Sums of squares for the gap of a qutrit chain with a matrix-product ground state

On an infinite chain with the states |0⟩, |1⟩, |2⟩, Ω has amplitudes ⋯A(s₁)A(s₂)⋯, where
A(0) = [[0,0], [1,0]]
A(1) = [[2,−2], [0,0]]
A(2) = [[3,2], [0,3]]
In H = Σhᵢ, each h projects 2 adjacent sites on the kernel of their density matrix in Ω. Bound the bulk gap Δ.

All bounds are rounded outwards (lower ones down, upper ones up). The percentage width comes from the printed bounds, as does the percentage after “at least”, which is rounded down.

The entries of A(s₁)A(s₂) give the 2-site states that occur in Ω:
(1,1): −2|10⟩ + 4|11⟩ + 6|12⟩ + 2|20⟩ + 6|21⟩ + 9|22⟩
(1,2): −4|11⟩ − 2|12⟩ − 6|21⟩ + 12|22⟩
(2,1): 2|01⟩ + 3|02⟩ + 3|20⟩
(2,2): −2|01⟩ + 2|02⟩ + 9|22⟩
They span 4 of 9 dimensions. Products of length 2 span all 2×2 matrices and 3 sites have exactly 4 zero-energy states. So on any longer stretch those differ only by their end indices, and Ω is the infinite chain's only one. The range of h, split into the parts P that it does not mix, is the orthogonal complement, spanned by these vectors:
P₁: |00⟩
P₂: 2|10⟩ + |11⟩ + |12⟩ − |21⟩; 2|10⟩ − 2|11⟩ + |12⟩ + |21⟩; 3|01⟩ + 3|02⟩ − |10⟩ − |11⟩ + 2|12⟩ − 5|20⟩; 6|01⟩ − 3|02⟩ + 4|10⟩ + 4|11⟩ − 8|12⟩ − |20⟩ + 4|21⟩ + 2|22⟩

The transfer map E(X) = ΣA(s)XA(s)ᵀ is [[13,2,2,8], [0,9,0,6], [0,0,9,6], [1,0,0,9]] on X₁₁,X₁₂,X₂₁,X₂₂. From (x − 9)(x − 15)(x² − 16x + 67) = 0 its top eigenvalue is λ = 15, with left eigenvector L = [[3,1], [1,6]] and right R = [[6,1], [1,1]]. The next in modulus is 9, so the correlation length is 1.96.

One site has density matrix [[18,5,19], [5,30,45], [19,45,147]]/195. A single mode Σₓe^(ikx)(Oₓ − ⟨O⟩)Ω is orthogonal to Ω, so Δ is at most its energy f/S, where f and S are the Fourier sums over all x of ⟨O₀†HOₓ⟩ and of the connected Cₓ = ⟨O₀†Oₓ⟩. Cₓ and S come from unrounded values:
O | ⟨O⟩ | C₀, C₁, C₂ | f | k | S | Δ ≤
|0⟩⟨0| | 6/65 | 354/4225, −36/4225, −0.00524 | 0.08343 − 0.06407 cos k | 0 | 0.04337 | 0.447
|0⟩⟨1| | 1/39 | 233/1521, −31/7605, −0.00225 | 0.180 − 0.114 cos k | 0 | 0.135 | 0.489
|0⟩⟨2| | 19/195 | 0.744, 0.0589, 0.0378 | 0.777 − 0.327 cos k | 0 | 1.05 | 0.429
|1⟩⟨0| | 1/39 | 697/7605, −31/7605, −0.00225 | 0.1073 − 0.06480 cos k | 0 | 0.07385 | 0.576
|1⟩⟨1| | 2/13 | 22/169, 44/2535, 0.0146 | 0.1118 − 0.06231 cos k | 0 | 542/2197 | 0.201
|1⟩⟨2| | 3/13 | 592/845, 33/845, 87/4225 | 0.756 − 0.342 cos k | 0 | 0.856 | 0.484
|2⟩⟨0| | 19/195 | 0.0828, 0.0589, 0.0378 | 0.02747 + 0.01040 cos k | 0 | 0.3893 | 0.0973
|2⟩⟨1| | 3/13 | 17/169, 33/845, 87/4225 | 0.0599 − 0.0158 cos k | 0 | 563/2197 | 0.173
|2⟩⟨2| | 49/65 | 784/4225, 56/4225, 0.00286 | 0.1692 − 0.1048 cos k | 0 | 0.2027 | 0.318
Optimizing a plane wave of one tensor B that replaces the A's on 1, 2, 3, 4, 5 sites (8, 24, 72, 216, 648 parameters, 2 s) gives Δ ≤ 0.0796, 0.0750, 0.0726, 0.0715, 0.0710 at k = 0.

Lower bounds. Let εₘ be the least nonzero level of m consecutive terms with open ends. Terms more than 1 apart commute, so their products are ≥ 0, and ‖h‖ ≤ 1. Squaring the block and adding its translates, as Knabe did, then gives Δ ≥ (mεₘ − 1)/(m − 1), which no length below makes positive. More flexibly, a semidefinite program makes Σᵢⱼhᵢhⱼ/(m − |i − j|) − γΣhᵢ/m + Y⊗1 − 1⊗Y ≥ 0 on the block, where Y acts on the excited states of m − 1 terms, within each class of strings that they connect. Over all translates Y cancels and only distant products are missing, so H² ≥ γH and Δ ≥ γ.
m | largest matrix | εₘ ≥ | unknowns in Y | γ | seconds
2 | 26 | 0.2406 | 11 | fails (≈ −0.10) | 0.02
3 | 80 | 0.1543 | 254 | 0.0211 | 0.1
4 | 242 | 0.1151 | 2927 | 0.0434 | 7

What mattered at m = 3. Each version of that inequality is limited by a worst block state (uncertified), whose products at distance 0, 1, … add up to about the best γ, in units of its energy. With Y = 0 it has 25, 51, 24% of its energy on successive terms, whereas Y forces equal shares.
version | % of its energy in the leading parts of h | products by distance | γ
Y = 0 | P₂: 82, P₁: 18 | 1.000, −1.271, 0.013 | none
no products beyond distance 1 | P₂: 91, P₁: 9 | 1.000, −1.041 | none
full | P₂: 97, P₁: 3 | 1.0000, −0.9981, 0.0193 | 0.0211
The best trial state puts 2, 98% of its energy in P₁, P₂.

So 0.0434 ≤ Δ ≤ 0.0710, a width of 39% of the upper bound. The level ε₄ exceeds Δ by at least 62%. A ring of 9 sites has gap 0.0691 (uncertified).